Onsager's bound for 10 line charges in a round harmonic trap

10 classical line charges (or point vortices) move in a plane: 6 of kind A (charge q = 1, stiffness s = 1) and 4 of kind B (charge q = 1, stiffness s = 8). A pair at distance r has the energy −qq′ ln r, and the trap gives each particle qsρ²/2, where ρ is its distance from the centre. Enclose the lowest energy E₀.

Bounds are rounded outwards (lower ones down, upper ones up). Percentage gaps come from the printed bounds.

Onsager's idea is to smear each charge over a disc of radius a. By Newton's theorem that can only lower the repulsions, and it adds the self-energy q²(1/8 − ½ ln a). The result is a charged fluid, whose energy is convex in its density, so it can't lie below the fluid's equilibrium.

The fluid. A layer that encloses the charge y balances at ρ² = y/s, and adds (y/2)(1 − ln(y/s)) per unit charge, whose integral is y²(3/8 − ¼ ln(y/s)). Stiffer kinds lie inside, with empty gaps between them.
kind | y | ρ | energy
B | 0 to 4 | 0 to 0.707 | 8.7726
A | 4 to 10 | 2 to 3.162 | −20.5194
The total is −11.7468.

Smearing also raises a particle's trap energy by (1/4)qsa². The two costs are least at a² = q/s, when the disc has the fluid's density, and then total q²(3/8 − ½ ln a). The table uses the unrounded a.
kind | a | cost each | cost in all
A | 1 | 0.375 | 2.2500
B | 0.3536 | 0.89486 | 3.5794
Subtracting 5.8294 gives E₀ ≥ −17.577.

The best of 300 numerical descents gives −17.577 ≤ E₀ ≤ −17.126. Its particles lie at these ρ:
kind | fluid | crystal | 2a | median distance to the nearest particle of any kind
A | 2.00–3.16 | 6 at 2.55 | 2.00 | 2.18
B | 0.00–0.71 | 4 at 0.43 | 0.71 | 0.61

Overlapping discs account for 0.9% of the gap (uncertified, from unrounded values): 4 BB pairs within 0.71, the closest at 0.61. The rest is the smeared crystal's energy above the fluid's. Relative to Σq² = 10, the gap is 4.5%. Other shapes, each at its best size, do no better:
smearing | lower bound | gap
hollow rings | −18.060 | 9.3%
Gaussian clouds | −17.770 | 6.4%
discs of one radius, 0.513 | −18.84 | 17%